A spin-1 Coulomb problem with Rashba coupling, in a Zeeman field

In effective atomic units, H = ½p² + 0.2(S_xp_y − S_yp_x) − S_z − 1/r, with spin-1 matrices S. Enclose E, the lowest level with J_z = L_z + S_z = 2 and odd parity in z, in the 3D continuum.

Bounds are rounded outwards (lower ones down, upper ones up). Gaps and percentages come from the printed numbers.

Without the attraction, H₀ has the lowest band ½p² − √((0.2p_y)² + (0.2p_x)² + 1²). At its minimum the spin lies along the field, and the energy is E₀ = −1.

Absorbing the coupling into a matrix gauge field costs at most (0.04 + 0.04)/2, so the diamagnetic inequality in z > 0 gives E ≥ −0.125 − 0.04 − 1 = −1.165. Giving 0.48p² to the attraction puts its lowest level in this sector, n = 3, at −(1/18)/0.96. Then the band of H₀ − 0.48p² starts at −1. Together, E ≥ −1.05788. From above, the trial function r² e^(−λr) with nℓ, m, spin = 3d, 1, +1 has ⟨H⟩ = 0.5λ² − (1/3)λ − 1, and λ = 0.33 gives E ≤ −1.05555.

To prove E ≥ ε, show that H − ε has no negative eigenvalue. For a share t of the kinetic energy, write H − ε = [t(p² + λ²)/2 − 1/r] + W. The bracket is diagonal in the Sturmians, which are Coulomb functions with the common exponent λ and ⟨1/r⟩ = 1. Its entries are tλn − 1, with n = radial nodes + ℓ + 1, so only the first few are negative. If W ≥ 0, then W ≥ WP(PWP)⁻¹PW for any projector P (Aronszajn), and with P on a few Sturmians that leaves a finite matrix.

Now P takes all Sturmians with n ≤ N. The upper bound is Rayleigh–Ritz's in the same shells, with its own λ, and both are checked in interval arithmetic.
N | functions | λ | t | lower | upper | gap/binding | seconds, given λ
3 | 1 | 0.35 | 0.951 | −1.0583 | −1.0554 | 0.051 | 0.01
4 | 3 | 0.35 | 0.93 | −1.05708 | −1.056721 | 0.0063 | 0.009
5 | 7 | 0.35 | 0.928 | −1.056854 | −1.0567952 | 0.0010 | 0.01
7 | 19 | 0.4 | 0.71 | −1.0568073 | −1.05680473 | 4.5e-5 | 0.009
9 | 37 | 0.5 | 0.45 | −1.056805136 | −1.056805094 | 7.4e-7 | 0.01
The binding energy obeys 0.056805094 ≤ E₀ − E ≤ 0.056805136, and relative gaps use its lower end. The earlier lower bounds fall short of the best upper one by 190% (diamagnetic inequality) and 1.9% (shared kinetic energy).

Perturbation theory from −1/18 adds −1 at first order, and −0.04 (ℓ = 3) at second order. Its total, −1.0956, is below the best lower bound by 68% of the binding energy.

Keeping only the lowest angular momenta, at N = 7 and the same λ, with t searched afresh:
max ℓ | its weight in ψ at N = 9 (uncertified) | lower | upper
2 | 0.9986 | −1.0653 | −1.0555
3 | 0.0012 | −1.056883 | −1.0567969
4 | 1.2e-4 | −1.0568089 | −1.05680459
5 | 1.4e-7 | −1.0568073 | −1.05680473

The best Ritz function's moments (uncertified), with the first trial's in brackets, are ⟨1/r⟩ ≈ 0.114 (0.110), ⟨r⟩ ≈ 10.3 (10.6), ⟨S_xp_y − S_yp_x⟩ ≈ −0.0128 (0) and ⟨S_z⟩ ≈ 0.999 (1.00).

Varying a factor on the coupling, which leaves E₀ the same:
factor | binding at least | at most
0.3 | 0.055665 | 0.055666
0.7 | 0.056159 | 0.056160
1 | 0.056805 | 0.056806
1.4 | 0.058067 | 0.058068

The sector's lowest level of H + gS_z is concave in g, and its slope is the mean ⟨S_z⟩. So the chords between lower bounds at ±g and E ≤ −1.056805094 enclose that mean.
g | lower at g | lower at −g | mean ≥ | ≤
0.3 | −0.757328236 | −1.356520367 | 0.99825 | 0.99906
0.03 | −1.026843137 | −1.086769313 | 0.998731 | 0.998808
0.003 | −1.053808835 | −1.059801459 | 0.998753 | 0.998789